A moment hierarchy for spins 1/2 on a ring of 30

All 30 sites have spin s = 1/2. H = Σ J Sᵢ·Sⱼ over 30 bonds:
J = 1 on the path 1–2–…–30, 1–30
It has 1.1×10⁹ states and 60 site symmetries. Enclose its ground-state energy E₀.

Bounds are rounded outwards (lower ones down, upper ones up). Gaps and percentages come from the printed bounds.

Luttinger–Tisza. The matrix J has det(x − J) = (x + 2)(x + 1)²(x − 1)²(x − 2)(x² + x − 1)²(x² − x − 1)²(x⁴ − x³ − 4x² + 4x + 1)²(x⁴ + x³ − 4x² − 4x + 1)². Its lowest eigenvalue is −2, so J + μ ⪰ 0 for μ = 2. Then H + ½Σ μSᵢ² is a sum of squares, and E₀ ≥ −½Σ μ s(s+1) = −½(30×2×0.75) ≥ −22.500. With s² instead, unentangled states have ⟨H⟩ ≥ −7.500.

Or split H into solvable pieces and their symmetry images, and add up the minima. S(A) sums the spins on the sites A:
  0.5 S₁·S(2,30) ≥ −0.5×(1/2)×(1 + 1) = −0.5 [30 images]
Pairs in several pieces get their full J: 2×0.5 = 1 on 1–2 (and pairs equivalent by symmetry). So E₀ ≥ −30×0.5 = −15. Luttinger–Tisza's optimum would make 0.5 S₁·S(2,30) ≈ −0.75, below its minimum.

Singlets on 1–30, 2–3, 4–5, 6–7, 8–9, 10–11, 12–13, 14–15, 16–17, 18–19, 20–21, 22–23, 24–25, 26–27, 28–29 give E₀ ≤ −15×0.75 = −11.25.

Matrix-product states of spin 0 keeping 10, 30 and 100 multiplets (2 s) certify E₀ ≤ −13.315, −13.3219 and −13.3219. From below, minimize ⟨H⟩ over moments that obey ⟨O†O⟩ ≥ 0 for O in a growing span of operators, and two commutator conditions that any ground state meets. Quadratics are Sᵢ·Sⱼ, Sᵢ×Sⱼ and the symmetric traceless tensors SᵢᵃSⱼᵇ. Gaps are relative to the best trial energy, −13.3219:
  the identity and the 30 spins, which is Luttinger–Tisza with the best μ (15 moments, <0.1 s): E₀ ≥ −22.500, gap 69%
  + quadratics on the 30 bonds (57 moments, 0.1 s): E₀ ≥ −13.469, gap 1.1%
  + quadratics on 60 pairs within distance 2 (135 moments, 0.2 s): E₀ ≥ −13.468, gap 1.1%
  + quadratics on all 435 pairs (1541 moments, 14 s): E₀ ≥ −13.352, gap 0.23%
  + ⟨[H, Sᵢ·Sⱼ×Sₖ]⟩ = 0 (1541 moments, 13 s): E₀ ≥ −13.339, gap 0.13%
  + ⟨[O†, [H, O]]⟩ ≥ 0 (1541 moments, 29 s): E₀ ≥ −13.3314, gap 0.071%
  + Sᵢ(Sⱼ·Sₖ) and Sᵢ·Sⱼ×Sₖ on connected sites (1681 moments, 34 s): E₀ ≥ −13.3235, gap 0.012%
So −0.44412 ≤ E₀/30 ≤ −0.44406. Entanglement gains at least −7.5 + 13.3219 = 5.8219, and the enclosure's width, 0.0016, is 0.027% of that.

The quadratics gain 9.148 in reaching −13.352. That bound falls to −13.370 (under 1% of the gain lost) without Sᵢ·Sⱼ, falls to −13.376 (under 1% of the gain lost) without Sᵢ×Sⱼ and falls to −13.370 (under 1% of the gain lost) without the tensors.

Uncertified mean ⟨Sᵢ·Sⱼ⟩ in the last relaxation (trial state in brackets), for 300 of the 435 pairs:
  distance 1: −0.444 (−0.444) on 30 pairs like 1–2
  distance 2: 0.183 (0.183) on 30 pairs like 1–3
  distance 3: −0.153 (−0.153) on 30 pairs like 1–4
  distance 4: 0.106 (0.106) on 30 pairs like 1–5
  distance 5: −0.096 (−0.097) on 30 pairs like 1–6
  distance 6: 0.077 (0.077) on 30 pairs like 1–7
  distance 7: −0.073 (−0.073) on 30 pairs like 1–8
  distance 8: 0.063 (0.063) on 30 pairs like 1–9
  distance 9: −0.061 (−0.061) on 30 pairs like 1–10
  distance 10: 0.055 (0.055) on 30 pairs like 1–11
The pieces' gap of 13% arises as the trial state's unrounded correlations give 0.5 S₁·S(2,30) ≈ −0.44 against −0.5.

With ⟨H⟩ at most the trial energy, quadratics and commutators certify that in any ground state ⟨Sᵢ·Sⱼ⟩, averaged over the 30 pairs like 1–3, is in [0.18, 0.186], out of [−0.75, 0.25]. Likewise S(S+1) ≤ 0.3, so the total spin is 0. As no loop is frustrated, Lieb–Mattis agrees.